An electron in a disc with a magnetic field: local-energy bounds

In effective atomic units, H = ½(−i∇ + A)² acts in the 2D continuum region r < 8, with ψ = 0 at r = 8. The vector potential A_φ = 0.025r describes a uniform field B = 0.05. States go as e^(imφ). Bound E, the lowest level with m = −3, from both sides. Levels are counted within that sector.

Bounds, including intermediate ones, are rounded outwards (lower ones down, upper ones up). Gaps and shortfalls come from the printed numbers.

Here ½(m/r + A_φ)² = 4.5/r² − 0.075 + 0.0003125r². Since −0.075 + 0.0003125r² ≥ −0.075, and the lowest level without it is at least 0.318, E ≥ 0.2430.

Put r = 8x and write the radial function as r³ f(x). On 0 < x < 1,
  Hf = [−25x f″ − 175f′ − (240x − 64x³)f]/(3200x).
The boundary condition is f(1) = 0. If f > 0 inside, E lies between the extremes of the local energy e = Hf/f (Barta). For e to stay finite, f needs f′(0) = 0 and f″(1) = −7f′(1).

For f = a₀ + a₁x + a₂x² + a₃x³ that means a₁ = 0, a₀ + a₁ + a₂ + a₃ = 0 and 7a₁ + 16a₂ + 27a₃ = 0, so f = 11 − 27x² + 16x³ = (1 − x)(11 + 11x − 16x²). Then e = (510 − 165x + 284x² + 44x³ − 64x⁴)/(2200 + 2200x − 3200x²), which is least near x = 0.32 and greatest at x = 1, so 0.189 ≤ E ≤ 0.5075.

Degree 4 allows:
  f = (1 − x)(5 + 5x − 12x² + 4x³) = 5 − 17x² + 16x³ − 4x⁴,
  f′ = −34x + 48x² − 16x³,
  f″ = −34 + 96x − 48x²,
  3200x·Hf = 5600x − 10800x² + 8400x³ − 3840x⁴ − 128x⁵ + 1024x⁶ − 256x⁷,
  e = (350 − 325x + 200x² − 40x³ − 48x⁴ + 16x⁵)/(1000 + 1000x − 2400x² + 800x³).
Expand both polynomials in x^j(1 − x)^(5 − j):
j | numerator | denominator | ratio
0 | 350 | 1000 | 0.350
1 | 1425 | 6000 | 0.238
2 | 2400 | 11600 | 0.207
3 | 2110 | 9600 | 0.220
4 | 922 | 3400 | 0.271
5 | 153 | 400 | 0.383
The denominators are positive, so f has no other zero and e is a weighted mean of the ratios. Rows 2 and 5, rounded outwards, prove 0.206 ≤ E ≤ 0.383.

Degree 8 does better:
  f = (1 − x)(77 + 77x − 125x² − 121x³ + 72x⁴ + 152x⁵ − 139x⁶ + 33x⁷) = 77 − 202x² + 4x³ + 193x⁴ + 80x⁵ − 291x⁶ + 172x⁷ − 33x⁸,
  f′ = −404x + 12x² + 772x³ + 400x⁴ − 1746x⁵ + 1204x⁶ − 264x⁷,
  f″ = −404 + 24x + 2316x² + 1600x³ − 8730x⁴ + 7224x⁵ − 1848x⁶,
  3200x·Hf = 62320x − 2700x² − 139592x³ − 110960x⁴ + 464552x⁵ − 410244x⁶ + 174592x⁷ − 36160x⁸ − 10704x⁹ + 11008x¹⁰ − 2112x¹¹,
  e = (15580 + 14905x − 19993x² − 47733x³ + 68405x⁴ − 34156x⁵ + 9492x⁶ + 452x⁷ − 2224x⁸ + 528x⁹)/(61600 + 61600x − 100000x² − 96800x³ + 57600x⁴ + 121600x⁵ − 111200x⁶ + 26400x⁷).
Expand both polynomials in x^j(1 − x)^(9 − j):
j | numerator | denominator | ratio
0 | 15580 | 61600 | 0.25292
1 | 155125 | 616000 | 0.25183
2 | 660127 | 2610400 | 0.25288
3 | 1538376 | 6102400 | 0.25209
4 | 2159914 | 8588000 | 0.25150
5 | 1898549 | 7531200 | 0.25209
6 | 1045903 | 4139200 | 0.25268
7 | 350414 | 1388800 | 0.25231
8 | 65668 | 260000 | 0.25257
9 | 5256 | 20800 | 0.25269
Rows 4 and 0, rounded outwards, prove 0.25150 ≤ E ≤ 0.25293. Subdivision sharpens that to 0.25208 ≤ E ≤ 0.25293, with e least near x = 0.47.

The next level in the sector is Δ ≈ 0.425 higher. Polynomials fitted to flatten e about a numerical solution's energy, checked exactly, give:
degree | lower | upper | gap/Δ | seconds
5 | 0.234 | 0.267 | 0.078 | 0.008
7 | 0.2512 | 0.2532 | 0.0047 | 0.01
9 | 0.252249 | 0.252307 | 1.4e-4 | 0.02
11 | 0.2522787 | 0.2522799 | 2.8e-6 | 0.02
14 | 0.25227929422 | 0.25227929474 | 1.2e-9 | 0.02

At E ≈ 0.2523 the eigenfunction's series begins 1 − 2.62x² + 2.81x⁴, and f/77 begins 1 − 2.62x² + 0.0519x³ + 2.51x⁴ + 1.04x⁵. The printed f of degree 8 has ⟨r⟩ ≈ 5.332, against 5.331 for the eigenfunction (both uncertified). Its bounds are 0.0020 Δ apart, while its mean energy is only 1.0e-7 Δ above E (from unrounded values). The comparison bound falls short of the best upper bound by 0.022 Δ (potential's minimum).

The sector's lowest level of H + gr² is concave in g, with slope ⟨r²⟩. Local-energy bounds put it above 0.2552310 at g = 0.0001, above 0.2493219 at g = −0.0001 and below 0.2522793 at g = 0. The two chords give 29.517 ≤ ⟨r²⟩ ≤ 29.574.